Confinement by zero-point motion across flat valleys

(a) A particle in four dimensions has H = −∇² + V with V = 18x²y² + x²z²/2 + 2x²u² + 18y²u² (ħ²/2m = 1). E₀ is its lowest energy. V vanishes along every axis. Show that the spectrum is discrete all the same, and enclose E₀.
(b) As in (a), with V = 18x²y² + 8x²z² + 2x²u² + 18y²u².

Bounds are rounded outwards (lower ones down, upper ones up), and the constant 1.018 is rounded down. Percentage gaps come from the rounded numbers as printed.

(a) Split each term 2kx²y² of V into equal halves. One borrows a share s of y's kinetic energy, with −s∂²/∂y² + kx²y² ≥ √(sk)|x|, and the other borrows likewise from x. What is left separates, and −μ∂²/∂x² + g|x| ≥ 1.018(μg²)^(1/3) by the first zero of Ai′. That operator has a discrete spectrum, so H has too.

Let x lend 4/25, y lend 9/25, z lend 9/25 and u lend 4/25 to each term that contains it. Then
  x: μ = 1 − 3(4/25) = 13/25, g = √((9/25)·9) + √((9/25)·(1/4)) + √((4/25)·1) = 9/5 + 3/10 + 2/5 = 5/2, μg² = 13/4
  y: μ = 1 − 2(9/25) = 7/25, g = √((4/25)·9) + √((4/25)·9) = 6/5 + 6/5 = 12/5, μg² = 1008/625
  z: μ = 1 − (9/25) = 16/25, g = √((4/25)·(1/4)) = 1/5, μg² = 16/625
  u: μ = 1 − 2(4/25) = 17/25, g = √((4/25)·1) + √((9/25)·9) = 2/5 + 9/5 = 11/5, μg² = 2057/625
so E₀ ≥ 1.018[(13/4)^(1/3) + (1008/625)^(1/3) + (16/625)^(1/3) + (2057/625)^(1/3)] > 4.51.

Upper bound. Let ψ² be Gaussian with variances (α, β, δ, ε) and mean 0, so that its kinetic energy is 1/(4α) + 1/(4β) + 1/(4δ) + 1/(4ε). Here ⟨V⟩ = 18αβ + αδ/2 + 2αε + 18βε. With α = 1/5, β = 1/5, δ = 8/5 and ε = 3/10, E₀ ≤ (5/4 + 5/4 + 5/32 + 5/6) + (18/25 + 4/25 + 3/25 + 27/25) = 13367/2400 < 5.57.

So 4.51 ≤ E₀ ≤ 5.57, a gap of 19% of the upper bound.

(b) Let x lend 1/9, y lend 1/4, z lend 25/36 and u lend 1/4 to each term that contains it. Then
  x: μ = 1 − 3(1/9) = 2/3, g = √((1/4)·9) + √((25/36)·4) + √((1/4)·1) = 3/2 + 5/3 + 1/2 = 11/3, μg² = 242/27
  y: μ = 1 − 2(1/4) = 1/2, g = √((1/9)·9) + √((1/4)·9) = 1 + 3/2 = 5/2, μg² = 25/8
  z: μ = 1 − (25/36) = 11/36, g = √((1/9)·4) = 2/3, μg² = 11/81
  u: μ = 1 − 2(1/4) = 1/2, g = √((1/9)·1) + √((1/4)·9) = 1/3 + 3/2 = 11/6, μg² = 121/72
so E₀ ≥ 1.018[(242/27)^(1/3) + (25/8)^(1/3) + (11/81)^(1/3) + (121/72)^(1/3)] > 5.33.

Upper bound. Here ⟨V⟩ = 18αβ + 8αδ + 2αε + 18βε. With α = 1/6, β = 1/6, δ = 1/3 and ε = 1/3, E₀ ≤ (3/2 + 3/2 + 3/4 + 3/4) + (1/2 + 4/9 + 1/9 + 1) = 59/9 < 6.56.

So 5.33 ≤ E₀ ≤ 6.56, a gap of 19% of the upper bound.